Heat-bath dynamics of the paths of a 3-state Markov chain

A doubly infinite sequence of the letters a, b, c is a stationary Markov chain, whose transition matrix is [[5,1,0], [3,1,2], [1,3,2]]/6. At rate 1 each site is redrawn given all the others. Bound the generator's gap Δ in equilibrium.

All bounds are rounded outwards (lower ones down, upper ones up). The percentage width comes from the printed bounds, as does the percentage after “at least”, which is rounded down.

Minus the generator is H = Σhᵢ, with projectors hᵢ = 1 − (conditional average over site i). In each context, with a dot for that site, the odds of a:b:c are
25:3:0 in a·a
5:1:0 in a·b
15:3:2 in b·a
3:1:6 in b·b
0:1:2 in b·c
5:9:2 in c·a
1:3:6 in c·b
0:3:2 in c·c
Elsewhere its value is forced.
The moves connect all fillings of 2 or more sites, so only constants are invariant.

Path coupling gives Δ ≥ κ if a one-site difference between two copies always heals faster, by κ, than it spreads. The same update rule extends to forbidden configurations, so the copies may pass through those. The difference heals at rate 1, and spreads at the total variation by which it shifts a neighbour's law. When the site beyond is a, b, c, that is:
difference | left | right | worst total
a/b | 5/84, 1/2, 19/40 | 1/7, 3/5, 2/3 | 7/6
a/c | 25/28, 3/4, 5/16 | 65/112, 11/15, 2/5 | 683/420
b/c | 5/6, 3/10, 3/10 | 7/16, 1/5, 4/15 | 61/48
So κ = 1 − 683/420 = −263/420, which fails.

H² is H plus anticommutators, and only nearby ones can be negative. They obey {hᵢ,hⱼ} ≥ −c(hᵢ + hⱼ), with c the largest canonical correlation below 1 between the two sites, given the rest. The leading cases, one for each nonzero value:
context | joint weights | c²
a··a | [[125,15,0], [15,3,2], [0,0,0]] | 9/98
a··b | [[25,5,0], [3,1,6], [0,0,0]] | 67/126
a··c | [[0,5,0], [0,1,2], [0,0,0]] | 10²/(5·3·6·2) = 5/9
b··a | [[75,9,0], [15,3,2], [10,18,4]] | 16800x² − 5287x + 81 = 0, x = 0.299
b··b | [[15,3,0], [3,1,6], [2,6,12]] | 625x² − 325x + 9 = 0, x = (13 + √133)/50
b··c | [[0,3,0], [0,1,2], [0,6,4]] | 41/225
c··a | [[25,3,0], [45,9,6], [10,18,4]] | 22400x² − 5447x + 81 = 0, x = 0.227
c··b | [[5,1,0], [9,3,18], [2,6,12]] | 15000x² − 4025x + 162 = 0, x = 0.219
c··c | [[0,1,0], [0,3,6], [0,6,4]] | 3/25
So c ≤ 0.746: H² ≥ (1 − 2c)H has coefficient −0.492 and fails.

The transfer matrix on a, b, c is [[5,1,0], [3,1,2], [1,3,2]]/6. From (x − 1)(9x² − 3x − 1) = 0 its top eigenvalue is 1, with left vector (7, 2, 1) and right (1, 1, 1). So P(aa) = 7/12, P(ab) = 7/60, P(ba) = 1/10, P(bb) = 1/30, P(bc) = 1/15, P(ca) = 1/60, P(cb) = 1/20, P(cc) = 1/30.

Upper bounds. A test function Σₓe^(ikx)uₓ gives Δ ≤ f/S, its Dirichlet form over its variance, per site. Below, [w] is 1 where the string w occurs and 0 elsewhere. For u = [a] − [c] at k = 0, f sums probability × rate × |change|² over one direction of each move that contributes: a(b→a)a 7/120 × 25/28 × 1; a(b→a)b 7/360 × 5/6 × 1; b(b→a)a 1/60 × 3/4 × 1; b(b→a)b 1/180 × 3/10 × 1; b(c→a)a 1/90 × 3/4 × 4; b(c→a)b 1/30 × 3/10 × 4; b(c→b)a 1/90 × 3/20 × 1; b(c→b)b 1/30 × 1/10 × 1; b(c→b)c 1/45 × 1/3 × 1; c(b→a)a 1/40 × 5/16 × 1; c(b→a)b 1/120 × 1/10 × 1; c(c→a)a 1/180 × 5/16 × 4; c(c→a)b 1/60 × 1/10 × 4; c(c→b)a 1/180 × 9/16 × 1; c(c→b)b 1/60 × 3/10 × 1; c(c→b)c 1/90 × 3/5 × 1. S is the Fourier sum of the covariances at all distances, and both come from unrounded values. The best few distinct bounds from each length of string, with k the best multiple of π/2 or π/3 for each u:
u | mean | covariance at distance 0, 1, … | k | S | f | Δ ≤
[a] | 7/10 | 21/100, 7/75, 49/900 | 0 | 63/100 | 0.113 | 0.180
[c] | 1/10 | 9/100, 7/300, 4/225 | 0 | 21/100 | 1057/21600 | 151/648
[a] − [b] | 1/2 | 13/20, 3/20, 11/90 | 0 | 29/20 | 31/75 | 124/435
[a] − [c] | 3/5 | 11/25, 6/25, 29/225 | 0 | 37/25 | 0.205 | 0.139
[aa] | 7/12 | 35/144, 7/48, 7/108 | 0 | 119/144 | 881/3456 | 0.309
[bc] | 1/15 | 14/225, −1/225, 1/150 | 0 | 17/225 | 3/100 | 27/68
[aaa] | 35/72 | 1295/5184, 875/5184, 175/1728 | 0 | 1715/1728 | 8785/20736 | 251/588
[abc] | 7/180 | 0.0374, −49/32400, −49/32400 | π | 0.0390 | 29/1200 | 0.620
Optimizing u on 2, 3, 4, 5, 6 sites (5, 13, 34, 89, 233 parameters, 0.2 s) gives Δ ≤ 0.135, 0.1247, 0.1237, 0.1234, 0.1233 at k = 0.

Lower bounds. Let εₘ be the least nonzero level of m consecutive terms with the worst fixed boundary. Terms more than 1 apart commute, so their products are ≥ 0, and ‖h‖ ≤ 1. Squaring the block and adding its translates, as Knabe did, then gives Δ ≥ (mεₘ − 1)/(m − 1), which no length below makes positive. Gosset and Mozgunov's weights j(m + 1 − j) on the terms give (28/27)(ε₆ − 3/28) at m = 6. A semidefinite program also finds a γ for which H² − γH splits into positive m-term pieces and positive distant products, so Δ ≥ γ.
m | largest matrix | εₘ ≥ | that boundary | Gosset–Mozgunov | unknowns in the program | γ | seconds
2 | 8 | 0.2546 | a…c | none | 16 | fails (≈ −0.10) | 0.02
3 | 21 | 0.2039 | b…b | none | 155 | 0.0831 | 0.06
4 | 55 | 0.1706 | b…b | none | 1180 | 0.107 | 0.6
5 | 144 | 0.1535 | b…b | 0.0116 | 8394 | 0.1162 | 88
6 | 377 | 0.1439 | b…b | 0.0381 | – | not run | 0.4

So 0.1162 ≤ Δ ≤ 0.1233, a width of 5.8% of the upper bound. The level ε₆ exceeds Δ by at least 16%.